Ground state of 4 logarithmic charges on the half-line x > −6 beside 2 fixed charges

4 classical unit charges move on the half-line x > −6, with the pair energy −ln|x − x′|. Each also has the energy U(x) = (1/2)x − (1/2) ln|x + 6| − (3/2) ln|x|, from a uniform field, a charge 1/2 fixed at −6 and a charge 3/2 fixed at 0. Find the lowest energy E₀, and how many charges lie on each side of 0.

Bounds, including the cost of any other n, are rounded outwards (lower ones down, upper ones up). Gaps come from the printed bounds.

With the order fixed, and the number n of charges left of 0, every term is convex, so the energy lies above its tangent plane and a stationary point is that sector's minimum. Following Stieltjes, let y = Π(x − x_i). The force on x_i from the other mobile charges is y″/(2y′), and must equal U′ = 1/2 − (1/2)/(x + 6) − (3/2)/x. So (x² + 6x)y″ + (−x² − 2x + 18)y′ vanishes at all 4 zeros of y, and is a multiple of y. The leading power fixes the factor as −4x + λ, with λ still free.

Moving −4xy to the left leaves a tridiagonal eigenvalue problem for λ:
1 ↦ 4x
x ↦ 3x² − 2x + 18
x² ↦ 2x³ − 2x² + 48x
x³ ↦ x⁴ + 90x²
x⁴ ↦ 4x⁴ + 144x³
The leading minors of λ minus this matrix, by the three-term recursion, are
λ
λ² + 2λ − 72
λ³ + 4λ² − 212λ − 144
λ⁴ + 4λ³ − 392λ² − 504λ + 12960
λ⁵ − 552λ³ + 488λ² + 45504λ − 31104

The last has 5 real roots. Each gives a y with a different n, as isolating its zeros in interval arithmetic shows, so every sector is covered. Σx and E use the unrounded zeros.
λ | Σx | zeros | n | E, at least
−21.811 | 25.811 | 1.362, 3.735, 7.45, 13.264 | 0 | −11.8133
−9.813 | 13.813 | −5.524, 2.154, 5.721, 11.462 | 1 | −18.9627
0.682 | 3.318 | −5.701, −4.345, 3.801, 9.562 | 2 | −22.4700
10.333 | −6.333 | −5.776, −4.81, −3.027, 7.28 | 3 | −22.918398
20.609 | −16.609 | −5.823, −5.073, −3.75, −1.963 | 4 | −20.3641
Each sector attains its E, so −22.918398 ≤ E₀ ≤ −22.918397, with n = 3. Any other n costs at least 0.44 more. For n = 3, y ≈ x⁴ + 6.333x³ − 39.28x² − 351.5x − 612.3.

Cluster bounds, for comparison. Averaging over all subsets of m charges, E is 12/(m(m − 1)) times the mean energy of a subset in the weaker field tU, with t = (m − 1)/3. The same equation gives a subset's minimum. The last column is the gap per pair, relative to the unit coupling.
m | t | best positions | minimum | factor | lower bound | gap
2 | 1/3 | −5.507, 6.862 | −4.41321 | 6 | −26.480 | 59%
3 | 2/3 | −5.702, −3.824, 7.173 | −12.13489 | 2 | −24.270 | 23%